Magnetization steps of spins 1/2 on a ring of 6 linked tetrahedra

All 24 sites have spin s = 1/2. H = Σ J Sᵢ·Sⱼ over 42 bonds:
J = 1 on the path 1–2–…–24, 1–3, 1–4, 1–24, 2–4, 5–7, 5–8, 6–8, 9–11, 9–12, 10–12, 13–15, 13–16, 14–16, 17–19, 17–20, 18–20, 21–23, 21–24, 22–24
Bound the lowest energy E(S) of each total spin. With M the total Sᶻ, which M are provably the ground state's in H − hM?

Bounds on E(S) are rounded outwards (lower ones down, upper ones up). Gaps, steps and percentages come from the printed numbers.

The polarized state has E(12) = 42×0.25 = 10.5. A magnon Σ uᵢS⁻ᵢ lowers this by ε if εuᵢ = Σⱼ J sⱼ(uᵢ − uⱼ). Here Σⱼ J sⱼ is 2 on {1,4,5,8,9,12,13,16,17,20,21,24} and 1.5 on {2,3,6,7,10,11,14,15,18,19,22,23}, which leads to ε(ε − 2)¹²(ε − 3)(ε² − 3ε + 1/4)²(ε² − 3ε + 3/4)²(ε² − 3ε + 1) = 0. The largest ε is 3. Magnons are bosons whose hard cores and SᶻSᶻ repulsion (J > 0) only raise the energy, so E(12 − k) ≥ 10.5 − 3k, and ε is the saturation field. A mode with this ε has u = 1 on {1,5,9,13,17,21} and −1 on {4,8,12,16,20,24}, and 0 elsewhere.

For S = 6, split H − M into solvable pieces and their symmetry images, whose minima add up to a lower bound. S(A) sums the spins on the sites A, and a ⊗ b → c gives the sizes of two spins and of their sum. M′ is a piece's own M:
  S₁·S₂₄ is least at 1/2 ⊗ 1/2 → 0: −0.75; likewise S₄·S₅, S₈·S₉, S₁₂·S₁₃, S₁₆·S₁₇ and S₂₀·S₂₁
  0.5 S(1,2,3,4)² − M′ is least at spin 0: 0.5×0 − 1×0 = 0 [6 images]
The pieces' fields total 1 on every site. Subtract the squares' s(s+1) terms, 9. The sum is −6×0.75 − 9 = −13.5, so at M = S, E(S) ≥ −13.5 + S.

A moment bound minimizes ⟨H⟩ requiring only ⟨O†O⟩ ≥ 0 for spin polynomials O of a given degree (at degree 3, scalars and vectors on connected sites), and that S² acts as S(S+1) in the moments used. From degree 2 it also uses two facts about a sector's lowest state: ⟨[H, Sᵢ·Sⱼ×Sₖ]⟩ = 0, and ⟨[O, [H, O]]⟩ ≥ 0 for O = Σ c Sᵢ·Sⱼ. At S = 6 the sizes are 19 (<0.1 s), 993 (5 s) and 1589 (9 s) moments. Certified bounds on E(S), with the pieces retuned for each S:
S | multiplets | magnons ≥ | pieces ≥ | degree 1 ≥ | degree 2 ≥ | degree 3 ≥ | trial ≤
11 | 23 | 7.500 | 7.500 | −2.400 | 7.450 | 7.499 | 7.500
10 | 252 | 4.500 | 4.500 | −4.333 | 4.414 | 4.542 | 4.559
9 | 1748 | 1.500 | 1.500 | −6.001 | 1.505 | 1.713 | 1.761
8 | 8602 | −1.500 | −1.500 | −7.501 | −1.111 | −0.867 | −0.793
7 | 31,878 | −4.500 | −4.500 | −8.834 | −3.326 | −3.125 | −3.021
6 | 92,092 | −7.500 | −7.500 | −10.001 | −5.169 | −5.013 | −4.948
5 | 211,508 | −10.500 | −8.500 | −11.001 | −6.523 | −6.322 | −6.197
4 | 389,367 | −13.500 | −9.500 | −11.834 | −7.639 | −7.449 | −7.288
3 | 572,033 | −16.500 | −10.500 | −12.501 | −8.556 | −8.386 | −8.192
2 | 653,752 | −19.500 | −11.500 | −13.001 | −9.254 | −9.128 | −8.976
1 | 534,888 | −22.500 | −12.500 | −13.334 | −9.701 | −9.630 | −9.542
0 | 208,012 | −25.500 | −13.500 | −13.501 | −9.894 | −9.888 | −9.887

Relative to the spectrum's width, about 10.5 + 9.887 = 20.387, the worst gaps to the trial energies are 77% for magnons (at S = 0), 18% for pieces (at S = 0), 49% for degree 1 (at S = 11), 1.8% for degree 2 (at S = 3) and 0.95% for degree 3 (at S = 3).

M = S is lowest wherever its trial energy − hS is below the lower bound − hS′ of every other spin S′. That proves these steps below saturation:
  M = 0 between h = 0 and −9.63 + 9.887 = 0.257
  M = 1 between h = −9.542 + 9.888 = 0.346 and −9.128 + 9.542 = 0.414
  M = 6 between h = −4.948 + 6.322 = 1.374 and −3.125 + 4.948 = 1.823
  M = 7 between h = −3.021 + 5.013 = 1.992 and −0.867 + 3.021 = 2.154
  M = 8 between h = −0.793 + 3.125 = 2.332 and 1.713 + 0.793 = 2.506
  M = 9 between h = 1.761 + 0.867 = 2.628 and 4.542 − 1.761 = 2.781
  M = 10 between h = 4.559 − 1.713 = 2.846 and 7.5 − 4.559 = 2.941
  M = 11 between h = 7.5 − 4.542 = 2.958 and 10.5 − 7.5 = 3
The widest of these, at 1/2 of the full M, spans 15% of the saturation field. The table leaves M = 2, 3, 4 and 5 undecided.